A particle in a polyomino of 16 squares

A · · · ·
B C D E F
G H I J K
L M N O P

A to P are unit squares. Bound the lowest eigenvalue λ of the continuum −∇² in the lettered region, with ψ = 0 on its walls. How much does λ rise when one square is removed?

Bounds, including those on each rise, are rounded outwards (lower ones down, upper ones up). Gaps and rises come from the printed bounds.

Enlarging the region lowers λ, so the enclosing 5×4 box gives λ ≥ π²(1/25 + 1/16) ≥ 1.011. Rounding it into a disc of the same area 16 also lowers it (Faber–Krahn), so λ ≥ 2.4048²π/16 ≥ 1.135. Along a wall-to-wall chord of length ℓ, the kinetic energy is at least π²/ℓ² per unit probability. Summed over the axis-parallel chords through a point, 1/ℓ² is 1/25 + 1/16 = 41/400 in B, G and L; 1/25 + 1/9 = 34/225 in C, D, E, F, H, I, J, K, M, N, O and P; 1/16 + 1 = 17/16 in A. So λ ≥ 41π²/400 ≥ 1.011.

The inscribed 5×3 rectangle BCDEFGHIJKLMNOP gives λ ≤ 34π²/225 ≤ 1.492.

Hersch's method gives each shared edge its own number p, and adds p∫ψ² over that edge to the energy on one side and −p∫ψ² on the other, which changes nothing in total. Each square then separates into intervals with these Robin coefficients at their ends (∞ at walls), and λ is at least the lowest square's level. The table gives each interval's two coefficients and its ground state, with rounded constants and coordinates measured within the square, and adds up the exact levels, each rounded down.

square | x ends: ground state | y ends: ground state | level ≥
A | (∞, ∞): sin(πx) | (−2.913, ∞): sinh(2.90(1−y)) | 9.8696 − 8.3825 = 1.4871
B | (∞, −0.627): sin(1.02x) | (−0.538, 2.913): sin(0.667(1−y) + 0.23) | 1.0390 + 0.4447 = 1.4837
C | (0.627, −0.185): cos(0.532x − 0.87) | (−0.564, ∞): sin(1.10(1−y)) | 0.2834 + 1.1996 = 1.4830
D | (0.185, 0.212): cos(0.620x − 0.29) | (−0.604, ∞): sin(1.05(1−y)) | 0.3840 + 1.0981 = 1.4821
E | (−0.212, 0.868): cos(0.621x + 0.33) | (−0.604, ∞): sin(1.05(1−y)) | 0.3854 + 1.0981 = 1.4835
F | (−0.868, ∞): sin(0.621(1−x)) | (−0.604, ∞): sin(1.05(1−y)) | 0.3857 + 1.0981 = 1.4838
G | (∞, −0.851): sin(0.659x) | (0.615, 0.538): cos(1.02y − 0.54) | 0.4339 + 1.0492 = 1.4831
H | (0.851, −0.185): cos(0.643x − 0.92) | (0.611, 0.564): cos(1.03y − 0.53) | 0.4140 + 1.0680 = 1.4820
I | (0.185, 0.211): cos(0.619x − 0.29) | (0.608, 0.604): cos(1.05y − 0.53) | 0.3831 + 1.0989 = 1.4820
J | (−0.211, 0.868): cos(0.622x + 0.33) | (0.604, 0.604): cos(1.05y − 0.52) | 0.3868 + 1.0956 = 1.4824
K | (−0.868, ∞): sin(0.621(1−x)) | (0.605, 0.604): cos(1.05y − 0.52) | 0.3857 + 1.0964 = 1.4821
L | (∞, −0.858): sin(0.644x) | (∞, −0.615): sin(1.03y) | 0.4140 + 1.0699 = 1.4839
M | (0.858, −0.196): cos(0.634x − 0.93) | (∞, −0.611): sin(1.04y) | 0.4025 + 1.0802 = 1.4827
N | (0.196, 0.212): cos(0.628x − 0.30) | (∞, −0.608): sin(1.04y) | 0.3944 + 1.0879 = 1.4823
O | (−0.212, 0.867): cos(0.620x + 0.33) | (∞, −0.604): sin(1.05y) | 0.3849 + 1.0981 = 1.4830
P | (−0.867, ∞): sin(0.623(1−x)) | (∞, −0.605): sin(1.05y) | 0.3885 + 1.0955 = 1.4840

Hence λ ≥ 1.4820, set by H and I. Subdividing tightens this. Each row below uses the optimal p on its grid for the lower bound, and Rayleigh–Ritz with piecewise biquadratic functions for the upper one. Graded parts grow as 1:3:5:… from both ends.

parts per side | numbers p | functions | lower | upper | gap/upper | time
1 | 23 | 47 | 1.4824 | 1.4893 | 0.46% | 6 ms
2 equal | 110 | 221 | 1.4840 | 1.4868 | 0.19% | 20 ms
4 equal | 476 | 953 | 1.4852 | 1.4865 | 0.087% | 40 ms
8 equal | 1976 | 3953 | 1.48580 | 1.48635 | 0.037% | 0.1 s
8 graded | 1976 | 3953 | 1.48604 | 1.48630 | 0.017% | 0.1 s
16 graded | 8048 | 16097 | 1.486215 | 1.486288 | 0.0049% | 0.8 s

The certificate's 1.4820 closes 99% of the gap between Faber–Krahn's 1.135 and the upper bound 1.486288.

Removing a square can only raise λ. The same method encloses the new level, here for seven of the squares, favouring the well-occupied ones, beside the (uncertified) probability that each held before. Rises are measured from [1.486215, 1.486288].

removed | probability | lower | upper | rise
C | 5.2% | 1.903 | 1.906 | 28% to 29%
D | 7.5% | 2.307 | 2.312 | 55% to 56%
E | 5.0% | 1.890 | 1.893 | 27% to 28%
H | 16% | 2.148 | 2.150 | 44% to 45%
I | 23% | 3.339 | 3.344 | 124% to 126%
J | 15% | 2.127 | 2.129 | 43% to 44%
K | 2.9% | 1.685 | 1.686 | 13% to 14%